A donor with mass ratio 5: finding a lower bound with a short, complete proof

An electron moves at distance r from a charge 1 fixed at the origin, and at distance ρ from the z axis. Its mass is 5 along z and 1 across, so throughout, the z terms of ∇² and of products of gradients are divided by 5. E is the ground-state energy. In the crystal's effective atomic units
  H = −∇²/2 + V, with V = −1/r.
A large variational calculation gives a computed E, which guides the searches but is not used in the proofs. The task is to prove a lower bound without a basis set, and to find an upper bound.

The configurations are 0 ≤ ρ ≤ r. The lowest state is unique and has no nodes, so it is a function of r and ρ. With Δ = ∇²,
  |∇r|² = 1/5 + 4ρ²/(5r²), |∇ρ|² = 1, ∇r·∇ρ = ρ/r, Δr = 2/r − 4ρ²/(5r³), Δρ = 1/ρ.

The local energy of φ = exp(−S) is
  W = Hφ/φ = V + ΔS/2 − |∇S|²/2.
For any state ψ of this form, integration by parts gives ⟨ψ|H − W|ψ⟩ = ∫|∇ψ − ψ∇φ/φ|²/2 ≥ 0, so E ≥ inf W (Barta's inequality). Here S must be finite inside the region. It may have cusps, but no kink across a surface, which would add a delta function to W. To be checked by hand, the proof must be short, so allow at most 25 terms in the numerator of W minus a constant, as one fraction in r and ρ. Limits are for ε → 0⁺. Proved bounds are rounded outwards, the window comes from the printed bounds, and its percentage is rounded up.

A beam search adds simple terms to S one at a time, within that limit, with constants sized from the variational calculation. At each step it keeps up to three forms of S, judged by their gap to the computed E and the length of the numerator, and in all it tries about 80. The steps below retrace the winning form, and show in hindsight that all but the last fall short of the final bound. Each new term is compared with others that are picked afterwards, from those that do clearly worse, or from the best few of those that are too long for the search.

Start with S = αr, for which
  W = (α − 1)/r − 2αρ²/(5r³) − α²/10 − 2α²ρ²/(5r²).
A search over simple configurations finds a few that bound inf W from above.
  At r = ε, ρ = ε (at the origin, perpendicular to the axis), εW tends to C₁ = 3α/5 − 1, which must not be negative.
  At r = 1/ε, ρ = 1/ε (far away, perpendicular to the axis), W tends to W₁ = −α²/2.
So inf W ≤ W₁ + 2C₁ = −α²/2 + 6α/5 − 2 = −32/25 − (5α − 6)²/50. Whatever the coefficients, that is at most −1.28.

Some candidates for a term βf, with all the coefficients optimized (computed):
  f | terms in the numerator | best β | inf W
  ρ⁴/(0.5 + r)³ | 35 | no gain (meaning under about 1% of what is left to gain)
  ρ | 6 | no gain
  ρ²/r | 7 | −0.50 | −1.12
  ρ⁴/r³ | 10 | −0.30 | −1.07
  ρ²/(1 + r)² | 22 | no gain
Another candidate within the limit, ρ³/r², does better at this step. But the winning form has f = ρ⁴/r³, for which Δf = 16ρ²/r³ − 138ρ⁴/(5r⁵) + 12ρ⁶/r⁷, so that S = αr + βρ⁴/r³ and
  W = (α − 1)/r + 2(20β − α)ρ²/(5r³) − 69βρ⁴/(5r⁵) + 6βρ⁶/r⁷ − 8β²ρ⁶/r⁶ − (α − 3βρ⁴/r⁴)²/10 − 2ρ²(α − 3βρ⁴/r⁴)²/(5r²) − 4βρ⁴(α − 3βρ⁴/r⁴)/r⁴.

Some candidates for a term γf, with all the coefficients optimized (computed):
  f | terms in the numerator | best γ | inf W
  ρ² | 14 | no gain
  ρ²/(r(0.5 + r)) | 34 | 0.078 | −1.016
  ρ²/r | 10 | −0.43 | −1.000
  ρ | 14 | no gain
  ρ³/r² | 17 | −0.45 | −1.037
The winning form has f = ρ²/r, for which Δf = 4/r − 28ρ²/(5r³) + 12ρ⁴/(5r⁵), so that S = αr + βρ⁴/r³ + γρ²/r.
The optimum has α ≈ 2.01, β ≈ −0.163 and γ ≈ −0.433. To leave room to round the coefficients, aim for E ≥ −1.02.

Round the coefficients to fractions one at a time, optimizing the rest again. Repeat with larger denominators, and keep the shortest proof found. With S = 2r − ρ⁴/(6r³) − 5ρ²/(12r),
  ∂S/∂r = 2 + 5ρ²/(12r²) + ρ⁴/(2r⁴)
  ∂S/∂ρ = −5ρ/(6r) − 2ρ³/(3r³)
  ΔS = 7/(3r) − 29ρ²/(15r³) + 18ρ⁴/(5r⁵) − 2ρ⁶/r⁷
Multiply W + 1.02 by D = 7200r¹⁰, which is positive, one part at a time:
  D(V + 1.02) = 7344r¹⁰ − 7200r⁹
  DΔS/2 = 8400r⁹ − 6960r⁷ρ² + 12960r⁵ρ⁴ − 7200r³ρ⁶
  D|∇S|²/2 = 5(24r⁴ + 5r²ρ² + 6ρ⁴)²(r² + 4ρ²) − 100r²ρ²(24r⁴ + 5r²ρ² + 6ρ⁴)(5r² + 4ρ²) + 100r⁴ρ²(5r² + 4ρ²)²
    = 2880r¹⁰ + 3220r⁸ρ² − 1735r⁶ρ⁴ + 3160r⁴ρ⁶ − 1020r²ρ⁸ + 720ρ¹⁰
  N = D(W + 1.02) = 1200r⁹ − 6960r⁷ρ² + 12960r⁵ρ⁴ − 7200r³ρ⁶ + 4464r¹⁰ − 3220r⁸ρ² + 1735r⁶ρ⁴ − 3160r⁴ρ⁶ + 1020r²ρ⁸ − 720ρ¹⁰
Put ρ = rv, with r ≥ 0 and 0 ≤ v ≤ 1. Then
  N = r⁹N₁
  N₁ = 1200 + 4464r − 6960v² − 3220rv² + 12960v⁴ + 1735rv⁴ − 7200v⁶ − 3160rv⁶ + 1020rv⁸ − 720rv¹⁰
    = 288(1 − v²)(2 − 5v²)² + 8(1 − v²)(30 + 1879r + 56rv¹⁰)/5 + 4r(1 − v⁶)(342 + 81v² + 68v⁴) + 448r(1 − v²)⁶/5 + 119rv⁴
In the final forms, every term is a product of squares and of factors that are nonnegative in the allowed ranges, so W ≥ −1.02 everywhere, and E ≥ −1.02.

For an upper bound, try ψ = P exp(−S), with S = αr and P a polynomial. With the parameters optimized (computed), a constant polynomial gives −0.682. Add up to three more terms, one at a time, for as long as each closes at least 5% of the gap to the computed E and leaves the working short.
For the first of them, eight candidates are tried. The best, and a few of those that do clearly worse, would give:
  r²: −0.682
  rρ²: −0.694
  ρ⁴: −0.686
  r² − ρ²: −0.727
  ρ²: −0.755
Keep ρ².
The other seven are tried for the next term, and are listed in the same way:
  r² − ρ²: −0.758
  r⁴: −0.756
  r³: −0.762
  r²: −0.758
Keep r³.
The other six are tried for the next term, and are listed in the same way:
  ρ⁴: −0.765
  r⁴: −0.766
  r: −0.763
Keep r⁴.

Take S = 11r/5 and P = 8 + 12ρ² − 4r³ + r⁴. By the variational principle E ≤ ⟨WP² + |∇P|²/2⟩/⟨P²⟩, where ⟨X⟩ is the mean of X with weight exp(−2S). Here
  W = V + ΔS/2 − |∇S|²/2 = 6/(5r) − 22ρ²/(25r³) − 121/250 − 242ρ²/(125r²)
  P² = 64 + 192ρ² − 64r³ + 16r⁴ + 144ρ⁴ − 96r³ρ² + 16r⁶ + 24r⁴ρ² − 8r⁷ + r⁸
  |∇P|²/2 = 288ρ² − 288rρ² + 72r⁴/5 + 768r²ρ²/5 − 48r⁵/5 − 192r³ρ²/5 + 8r⁶/5 + 32r⁴ρ²/5
Averaged over directions, ρ² → 2r²/3, ρ⁴ → 8r⁴/15 and ρ⁶ → 16r⁶/35. The radial integral has the weight r², with r from 0 to ∞. Every integrand is then a polynomial times an exponential, and ∫rⁿ exp(−kr) = n!/kⁿ⁺¹.
With the exact means, ⟨P²⟩ ≈ 146.0 and ⟨WP² + |∇P|²/2⟩ ≈ −111.6, which proves E ≤ −0.764.

Together, −1.02 ≤ E ≤ −0.764, a window of 0.256. The continuum starts at 0, so the state is bound, and the window is at most 34% of its binding energy.